Three charges in a plane, odd under reflection: a lower bound from the local energy, built term by term

Particles 1, 2 and 3 move in the xy plane with masses 1, 1 and 0.5 and charges −1, −1 and 2, and their centre of mass is at rest. The distances of 1 and 2 from 3 are a and b, and from each other u. Throughout, ∇² stands for Σ∇ᵢ²/mᵢ and ∇f·∇g for Σ∇ᵢf·∇ᵢg/mᵢ, summed over the moving particles. E is the lowest level with orbital angular momentum 0 whose spatial wave function is odd under y → −y. In units with ħ = 1, in which the Coulomb energy of unit charges at unit distance is 1,
  H = −∇²/2 + V, with V = −2/a − 2/b + 1/u.
A large variational calculation gives E ≈ −0.442135 (computed), and the continuum for this symmetry starts at −8/27 (the symmetry rules out s orbitals). The task is to prove a lower bound without a basis set.

The configurations are |a − b| ≤ u ≤ a + b. The cosines of the triangle's angles at 1, 2 and 3 are c₁ = (a² + u² − b²)/(2au), c₂ = (b² + u² − a²)/(2bu) and c = (a² + b² − u²)/(2ab). The Cartesian coordinates x₁, y₁, x₂, y₂ are measured from 3. The lowest state is unique and has no nodes beyond those that its symmetry forces, so it is χ times a function of a, b and u that is symmetric in a and b, where χ = x₁y₂ − y₁x₂. As ∇²χ = 0, ∇²(χf) = χΔf, where Δf = ∇²f + 2∇χ·∇f/χ. Then
  |∇a|² = 3, |∇b|² = 3, |∇u|² = 2, ∇a·∇b = 2c, ∇a·∇u = c₁, ∇b·∇u = c₂, Δa = 9/a, Δb = 9/b, Δu = 6/u.

The local energy of φ = χ exp(−S) is
  W = Hφ/φ = V + ΔS/2 − |∇S|²/2.
For any state ψ of this form, integration by parts gives ⟨ψ|H − W|ψ⟩ = ∫|∇ψ − ψ∇φ/φ|²/2 ≥ 0, so E ≥ inf W (Barta's inequality). Here S must be finite inside the region. It may have cusps, but no kink across a surface, which would add a delta function to W. W is concave in the coefficients of S, so optimizing them is a convex problem with one constraint for each configuration, and only a few constraints are active. Adding a multiple of f to S changes W at the rate Δf/2 − ∇S·∇f. It can raise the best bound by at most its coefficient times the sum of these rates, weighted by the active constraints' Lagrange multipliers. Limits are for ε → 0⁺. Where W diverges, the constraint is that its leading coefficient is not negative, and the rates are those of that coefficient. The rates use the printed coefficients. Multipliers and optimized values are only computed. The multipliers add up to 1, apart from those where W diverges, and negligible ones are left out. “Proved” means that W ≥ the bound, with its denominators cleared, was verified rigorously for all configurations by Bernstein subdivision. Proved bounds are rounded down, and the gaps and their percentages come from the bounds and E as printed.

Start with S = α(a + b) + βu, for which
  W = (9α − 4)/(2a) + (9α − 4)/(2b) + (3β + 1)/u − 3α² − β² − 2α²c − αβc₁ − αβc₂.
With β = 0 and α = 0.45, E ≥ −1.02 is proved, which leaves a gap of 0.58 to the computed E.
At the optimum, the active constraints are:
  (1) a = 1/ε + 5, b = 5, u = 1/ε (particle 1 far away, in line on the same side of 3): W → −5α² − β² + 0.9α − 0.4, multiplier 1
  (2) a = 5 + ε, b = ε, u = 5 (particle 2 at 3, in line on the same side of 3): εW → 9α/2 − 2, multiplier 0.79
Constraint (1) lies on a = 1/ε + b, u = 1/ε, where
  W → (9α − 4)/(2b) − 3(5α/3 + β/3)²/2 − 5(α − β)²/6.

Each new term comes from a scan of simple ones, with constants sized from the variational wave function. Every candidate in turn is added, with all the coefficients roughly optimized, and one is picked by how much of the gap it closes, with a penalty for a long Δf. The other candidates shown are sampled afterwards, favouring those that gain, but leaving out any that beat it or nearly tie. Pairs of the candidates shown are tried too, though some may be skipped. A pair is kept only if it looks clearly better than those tried that include the term picked and have no tiny coefficient. The search also tries dropping a term that it added earlier, or changing any constant in it. These tries are reported only when they are adopted.

Round 1. About 110 candidates are tried for a term γf, including these:
  f = u²/(20 + u), Δf = 16/(20 + u) − 14u/(20 + u)² + 4u²/(20 + u)³.
  f = au/(a + u) + bu/(b + u).
  f = ln(50 + a + b + u), Δf = 9/(a(50 + a + b + u)) + 9/(b(50 + a + b + u)) + 6/(u(50 + a + b + u)) − 2(4 + 2c + c₁ + c₂)/(50 + a + b + u)².
  f = a²/(20 + a) + b²/(20 + b), Δf = 24/(20 + a) − 21a/(20 + a)² + 6a²/(20 + a)³ + 24/(20 + b) − 21b/(20 + b)² + 6b²/(20 + b)³.
  f = a²/(5 + a + b + u) + b²/(5 + a + b + u).
  f = ln(20 + a + b + u), Δf = 9/(a(20 + a + b + u)) + 9/(b(20 + a + b + u)) + 6/(u(20 + a + b + u)) − 2(4 + 2c + c₁ + c₂)/(20 + a + b + u)².
  f = b²/(5 + a + u) + a²/(5 + b + u).
The rates are left out, because not all their weighted sums are reliable.
With all the coefficients optimized again:
  f | best γ | bound
  u²/(20 + u) | no gain (meaning under about 1% of what is left to gain)
  au/(a + u) + bu/(b + u) | 0.16 | −0.82
  ln(50 + a + b + u) | no gain
  a²/(20 + a) + b²/(20 + b) | −0.61 | −0.56
  a²/(5 + a + b + u) + b²/(5 + a + b + u) | −0.42 | −0.58
  ln(20 + a + b + u) | no gain
  b²/(5 + a + u) + a²/(5 + b + u) | −0.19 | −0.63
Keep a²/(20 + a) + b²/(20 + b), so that S = α(a + b) + βu + γ(a²/(20 + a) + b²/(20 + b)).
With γ = −0.6, β = 0.2 and α = 0.53, E ≥ −0.565 is proved, which leaves a gap of 0.12.
At the optimum, the active constraints are:
  (1) a = 6.85, b = 1.93, u = 5.73 (48° apart as seen from 3): multiplier 0.92
  (2) a = 502, b = 2, u = 504 (in line on opposite sides of 3): multiplier 0.08

Round 2. About 110 candidates are tried for a term δf, including these:
  f = ab/(20 + a + b + u).
  f = abu/(50 + a + b + u)³.
  f = (b − u)²/(20 + a) + (a − u)²/(20 + b).
  f = ln(10 + a + b − u), Δf = 9/(a(10 + a + b − u)) + 9/(b(10 + a + b − u)) − 6/(u(10 + a + b − u)) − 2(4 + 2c − c₁ − c₂)/(10 + a + b − u)².
  f = (b − u)/(20 + a) + (a − u)/(20 + b), Δf = 9/(b(20 + a)) − 6/(u(20 + a)) − 9(b − u)/(a(20 + a)²) + 2(c₁ − 2c)/(20 + a)² + 6(b − u)/(20 + a)³ + 9/(a(20 + b)) − 6/(u(20 + b)) − 9(a − u)/(b(20 + b)²) + 2(c₂ − 2c)/(20 + b)² + 6(a − u)/(20 + b)³.
  f = ab/(a + b + u), Δf = 9a/(b(a + b + u)) + 9b/(a(a + b + u)) + 4c/(a + b + u) − a(15 + 4c + 2c₂)/(a + b + u)² − 6ab/(u(a + b + u)²) − b(15 + 4c + 2c₁)/(a + b + u)² + 4ab(4 + 2c + c₁ + c₂)/(a + b + u)³.
  f = ln(10 + a²) + ln(10 + b²), Δf = 24/(10 + a²) − 12a²/(10 + a²)² + 24/(10 + b²) − 12b²/(10 + b²)².
With all the coefficients optimized again:
  f | rates at (1), (2) | weighted sum | best δ | bound
  ab/(20 + a + b + u) | 0.12, 0.31 | 0.14 | 0.47 | −0.524
  abu/(50 + a + b + u)³ | 0.000068, 0.00013 | 0.000073 | 450 | −0.542
  (b − u)²/(20 + a) + (a − u)²/(20 + b) | 0.073, −3.7 | −0.23 | no gain
  ln(10 + a + b − u) | −0.043, 0.23 | −0.021 | −1.4 | −0.548
  (b − u)/(20 + a) + (a − u)/(20 + b) | −0.029, 0.086 | −0.020 | −4.7 | −0.508
  ab/(a + b + u) | 0.22, 0.31 | 0.23 | 0.42 | −0.500
  ln(10 + a²) + ln(10 + b²) | 0.069, 0.28 | 0.086 | 0.21 | −0.550
Keep ab/(a + b + u), so that S = α(a + b) + βu + γ(a²/(20 + a) + b²/(20 + b)) + δab/(a + b + u).
With δ = 0.4, γ = −0.22, β = 0.18 and α = 0.32, E ≥ −0.501 is proved, which leaves a gap of 0.059.
At the optimum, the active constraints are:
  (1) a = 6.8, b = 2.7, u = 6.1 (64° apart as seen from 3): multiplier 0.88
  (2) a = 3.3, b = 3.3, u = 4.5 (86° apart as seen from 3): multiplier 0.09
  (3) a = 0.7, b = 0.7, u = 1.4 (in line on opposite sides of 3): multiplier 0.03
Constraint (3) lies on a = 0.5u, b = 0.5u, where
  W = (288α + 48β + 31δ − 112)/(16u) + 24γ/(20 + 0.5u) − 21γu/(2(20 + 0.5u)²) + 3γu²/(2(20 + 0.5u)³) − 3(α/3 + β/3 + δ/24 + γu/(3(20 + 0.5u)) − γu²/(12(20 + 0.5u)²))²/2 − 5(α + β + δ/8 + γu/(20 + 0.5u) − γu²/(4(20 + 0.5u)²))²/6.

Round 3. About 110 candidates are tried for a term ηf, including these:
  f = au/(5 + a + u) + bu/(5 + b + u).
  f = a²/(20 + a + b + u) + b²/(20 + a + b + u).
  f = ln(200 + u²), Δf = 16/(200 + u²) − 8u²/(200 + u²)².
  f = au/(a + u) + bu/(b + u).
With all the coefficients optimized again:
  f | rates at (1), (2), (3) | weighted sum | best η | bound
  au/(5 + a + u) + bu/(5 + b + u) | −0.20, −0.051, 2.3 | −0.11 | −0.15 | −0.487
  a²/(20 + a + b + u) + b²/(20 + a + b + u) | −0.077, 0.22, 0.95 | −0.019 | −0.25 | −0.496
  ln(200 + u²) | 0.0044, 0.0036, 0.025 | 0.0049 | 4.0 | −0.486
  au/(a + u) + bu/(b + u) | −0.30, −0.18, 4.4 | −0.15 | −0.18 | −0.476
Keep au/(a + u) + bu/(b + u), so that S = α(a + b) + βu + γ(a²/(20 + a) + b²/(20 + b)) + δab/(a + b + u) + η(au/(a + u) + bu/(b + u)).
With η = −0.18, δ = 0.5, γ = −0.3, β = 0.23 and α = 0.387, E ≥ −0.478 is proved, which leaves a gap of 0.036.
At the optimum, the active constraints are:
  (1) a = 6.7, b = 3.2, u = 5.7 (58° apart as seen from 3): multiplier 0.84
  (2) a = 1.75, b = 1.75, u = 3.5 (in line on opposite sides of 3): multiplier 0.11
  (3) a = 330.9, b = 0.9, u = 331.8 (in line on opposite sides of 3): multiplier 0.05

Round 4. About 90 candidates are tried for a term ζf, including these:
  f = u²/(a + b), Δf = 16/(a + b) − 9u²/(a(a + b)²) − 9u²/(b(a + b)²) − 4u(c₁ + c₂)/(a + b)² + 4u²(3 + 2c)/(a + b)³.
  f = (a − b)²/(20 + u), Δf = 18(a − b)/(a(20 + u)) − 18(a − b)/(b(20 + u)) + 4(3 − 2c)/(20 + u) − 6(a − b)²/(u(20 + u)²) + 4(a − b)(c₂ − c₁)/(20 + u)² + 4(a − b)²/(20 + u)³.
  f = ln(200 + u²).
  f = (a − b)²/(5 + u), Δf = 18(a − b)/(a(5 + u)) − 18(a − b)/(b(5 + u)) + 4(3 − 2c)/(5 + u) − 6(a − b)²/(u(5 + u)²) + 4(a − b)(c₂ − c₁)/(5 + u)² + 4(a − b)²/(5 + u)³.
With all the coefficients optimized again:
  f | rates at (1), (2), (3) | weighted sum | best ζ | bound
  u²/(a + b) | 0.74, −4.5, −5.8 | −0.16 | −0.023 | −0.473
  (a − b)²/(20 + u) | −0.018, 0.43, −4.9 | −0.21 | −0.0074 | −0.475
  ln(200 + u²) | 0.010, 0.0028, −0.0050 | 0.0085 | 2.0 | −0.466
  (a − b)²/(5 + u) | −0.065, 1.2, −5.1 | −0.18 | −0.0045 | −0.475
Keep ln(200 + u²), so that S = α(a + b) + βu + γ(a²/(20 + a) + b²/(20 + b)) + δab/(a + b + u) + η(au/(a + u) + bu/(b + u)) + ζ ln(200 + u²).
With ζ = 2, η = −0.165, δ = 0.5, γ = −0.3, β = 0.122 and α = 0.382, E ≥ −0.467 is proved, which leaves a gap of 0.025.
At the optimum, the active constraints are:
  (1) a = 6.8, b = 3, u = 6.2 (66° apart as seen from 3): multiplier 0.912
  (2) a = 14.45, b = 1.45, u = 15.9 (in line on opposite sides of 3): multiplier 0.08
  (3) a = 0.25, b = 0.25, u = 0.5 (in line on opposite sides of 3): multiplier 0.008
  (4) a = 5 + ε, b = 5, u = ε (particles 1 and 2 together): εW → 3β − 3δ/4 + 6η + 1, multiplier 0.015

Round 5. About 50 candidates are tried for a term κf, including these:
  f = u²/(a + b).
  f = ln(50 + a² + b²), Δf = 4(600 + 7a² + 7b² + 2u²)/(50 + a² + b²)².
  f = ln(20 + a − b + u) + ln(20 − a + b + u).
  f = ln(5 + a + b + u), Δf = 9/(a(5 + a + b + u)) + 9/(b(5 + a + b + u)) + 6/(u(5 + a + b + u)) − 2(4 + 2c + c₁ + c₂)/(5 + a + b + u)².
  f = ln(100 + a² + b² + u²), Δf = 4(1600 + 11a² + 11b² + 14u²)/(100 + a² + b² + u²)².
With all the coefficients optimized again:
  f | rates at (1), (2), (3), (4) | weighted sum | best κ | bound
  u²/(a + b) | 0.587, −4.04, −24.9, 0 | 0.013 | no gain
  ln(50 + a² + b²) | −0.051, 0.082, 0.47, 0 | −0.036 | −0.22 | −0.4617
  ln(20 + a − b + u) + ln(20 − a + b + u) | −0.0030, −0.032, 0.47, 0.3 | 0.0030 | 0.72 | −0.4649
  ln(5 + a + b + u) | −0.039, 0.041, 6.6, 0.2 | 0.024 | 0.50 | −0.4642
  ln(100 + a² + b² + u²) | −0.017, −0.0063, 0.30, 0 | −0.014 | −0.37 | −0.4634
Keep ln(50 + a² + b²), so that S = α(a + b) + βu + γ(a²/(20 + a) + b²/(20 + b)) + δab/(a + b + u) + η(au/(a + u) + bu/(b + u)) + ζ ln(200 + u²) + κ ln(50 + a² + b²).
With κ = −0.2, ζ = 2, η = −0.166, δ = 0.47, γ = −0.25, β = 0.12 and α = 0.391, E ≥ −0.4626 is proved, which leaves a gap of 0.020.
At the optimum, the active constraints are:
  (1) a = 10.6, b = 2.67, u = 9.51 (59° apart as seen from 3): multiplier 0.54
  (2) a = 3.54, b = 3.46, u = 4.83 (87° apart as seen from 3): multiplier 0.43
  (3) a = 1.35, b = 1.35, u = 2.7 (in line on opposite sides of 3): multiplier 0.03
  (4) a = 5 + ε, b = 5, u = ε (particles 1 and 2 together): εW → 3β − 3δ/4 + 6η + 1, multiplier 0.026

Round 6. Try other constants in the term a²/(20 + a) + b²/(20 + b), written as a²/(k + a) + b²/(k + b):
  k = 3: −0.4970
  k = 10: −0.4692
  k = 50: −0.4579
  k = 100: −0.4634
Keep k = 50, so that S = α(a + b) + βu + γ(a²/(50 + a) + b²/(50 + b)) + δab/(a + b + u) + η(au/(a + u) + bu/(b + u)) + ζ ln(200 + u²) + κ ln(50 + a² + b²).
With κ = −0.4, ζ = 2.4, η = −0.16, δ = 0.43, γ = −0.37, β = 0.095 and α = 0.392, E ≥ −0.4586 is proved, which leaves a gap of 0.016.

So far, S = 0.392(a + b) + 0.095u − 0.37(a²/(50 + a) + b²/(50 + b)) + 0.43ab/(a + b + u) − 0.16(au/(a + u) + bu/(b + u)) + 2.4 ln(200 + u²) − 0.4 ln(50 + a² + b²)
gives E ≥ −0.4586. The gap is 2.8% of the first one, and 11% of the binding energy. Optimized, all the terms give −0.4579, and leaving out one that was added earlier would give:
  without a²/(50 + a) + b²/(50 + b): −0.77
  without ab/(a + b + u): −0.480
  without au/(a + u) + bu/(b + u): −0.481
  without ln(200 + u²): −0.475

The search went further. Those steps are left out, as each gained little or was not proved, but they did lead to a better bound. The best one proved is E ≥ −0.4564, which leaves a gap of 0.014, and comes from
  S = 0.4237(a + b) + 0.006u − 0.4(a²/(50 + a) + b²/(50 + b)) + 0.37ab/(a + b + u) − 0.123(au/(a + u) + bu/(b + u)) + 3.2 ln(200 + u²) − 0.46 ln(50 + a² + b²) − 0.3 ln(10 + a + b − u).